Zero-point isotope shift between ⁶Li²⁰⁵Tl and ⁷Li²⁰⁵Tl

The ¹Σ⁺ state of ⁶Li²⁰⁵Tl, not rotating, is modelled in cm⁻¹ on the whole line by

H = −1.8927 d²/dx² + V, V = 9440y² + 300y³ + 800y⁴ − 200y⁵, y = 1 − e⁻ˣ < 1.

Here x = 0.81(r − 3.017) for a bond length r in Å, and the reduced mass 5.8436 u gives the kinetic coefficient K = 1.8927. V was fitted to CCSD(T)/def2-TZVPP energies from 2.52 to 3.83 Å (rms error 0.7 cm⁻¹ about its unrounded minimum) and made to keep a single well outside that range; the rounded numbers define H.

For ⁷Li²⁰⁵Tl (reduced mass 6.7838 u) V is the same and K = 1.6304. With E(K) the lowest eigenvalue, bound Δ = E(1.8927) − E(1.6304), and the rms spread of r in ⁶Li²⁰⁵Tl. All claims are about this model, not about experiment.

Bounds, including derived ones and any figure marked "at least", are rounded outwards (lower ones down, upper ones up). Percentages of Δ come from the printed bounds, and ⟨V⟩ is the printed upper bound less the kinetic energy.

Sturm's theorem gives V ≥ 9427(y + 0.00013)² − 0.057, a Morse curve, so at each K used below

E(K) ≥ 1.00013√(9427K) − K/4 − 0.057.

This is 133.062 for ⁶Li²⁰⁵Tl and 123.526 for ⁷Li²⁰⁵Tl. The state exp(−px − be⁻ˣ) has kinetic energy Kp/2. For ⁶Li²⁰⁵Tl, p = 70.22 and b = 70.7 give 66.452697 and ⟨V⟩ ≈ 66.875929, so E ≤ 133.328626, with energy variance 0.1705. For ⁷Li²⁰⁵Tl, p = 75.72 and b = 76.2 give 61.726944 and ⟨V⟩ ≈ 62.041236, so E ≤ 123.768180, with energy variance 0.1328. From V ≥ 9400y², the next levels are at least 395.8 and 367.7. Temple's inequality subtracts 0.1705/262.47 and 0.1328/243.93, leaving the lower bounds 133.327975 and 123.767635.

Subtracting gives 9.29 ≤ Δ ≤ 9.81 with the Morse bound. But H is linear in K, so E(K) is concave, and the slope Δ/0.2623 lies between those of chords reaching a distance h further out on either side, to fictitious masses. Errors in E are then multiplied by 0.2623/h, while curvature costs more as h grows. With h = 0.2, the Morse formula gives E(2.0927) ≥ 139.894 and E(1.4304) ≥ 115.722, so

(139.894 − 133.328626)/0.2 ≤ Δ/0.2623 ≤ (123.76818 − 115.722)/0.2, or 8.6 ≤ Δ ≤ 10.6.

The table repeats this with three grades of bound on E, each also calculated at the fictitious masses. The last multiplies the trial state by a sextic in y (5 ms per mass), which gives [133.3283830, 133.3283831] and [123.7679890, 123.7679891] for the two real ones.

Δ from | Morse | Temple | Temple, 7 functions
subtraction | [9.29, 9.81] | [9.5597, 9.5610] | [9.5603939, 9.5603941]
h = 0.8 | [8.2, 11.7] | [8.4, 11.6] | [8.4, 11.6]
h = 0.2 | [8.6, 10.6] | [8.9, 10.3] | [8.9, 10.3]
h = 0.07 | [8.1, 11.0] | [9.12, 10.05] | [9.13, 10.05]
h = 0.02 | [5.6, 13.2] | [9.18, 9.98] | [9.19, 9.97]
h = 0.003 | [−15, 32] | [9.15, 9.99] | [9.21, 9.94]

With the Morse bound, subtraction (5.4% of Δ) beats the best chords (21%, at h = 0.2). With Temple's, subtraction (0.014% of Δ) beats the best chords (8.4%, at h = 0.02). With 7 functions, subtraction (2.1×10⁻⁶% of Δ) beats the best chords (7.6%, at h = 0.003). The table's best ends give 9.5603939 ≤ Δ ≤ 9.5603941 cm⁻¹. The harmonic rule √9440·(√1.8927 − √1.6304) = 9.6075 is too high by at least 0.047; less the Morse term 0.2623/4 it is 9.5419, too low by at least 0.018.

The slope dE/dK is ⟨−d²/dx²⟩. Chords to K = 1.8927 ± 0.002, with 11 functions, put it between 35.1226 and 35.1414, so Heisenberg's inequality gives Var x ≥ 1/(4·35.1414). In the other direction, the sum rule Σₙ(Eₙ − E₀)|x₀ₙ|² = 1.8927 gives Var x ≤ 1.8927/(E₁ − E₀). From V ≥ 9500(y + 0.0007)² − 3, E₂ ≥ 656, and Lehmann's method with 10 functions proves E₁ − E₀ ≥ 264.193. Dividing by the scale 0.81 Å⁻¹, the rms spread of r in ⁶Li²⁰⁵Tl lies in [10.412, 10.450] pm. A grid solution has 10.432 pm, with 0.67% of the sum rule beyond n = 1 (both uncertified). The harmonic value 10.3879 pm is too low by at least 0.024 pm.

Gaps and ratios use the printed bounds unless stated. Intermediate decimals and uncertified values are each rounded from full precision.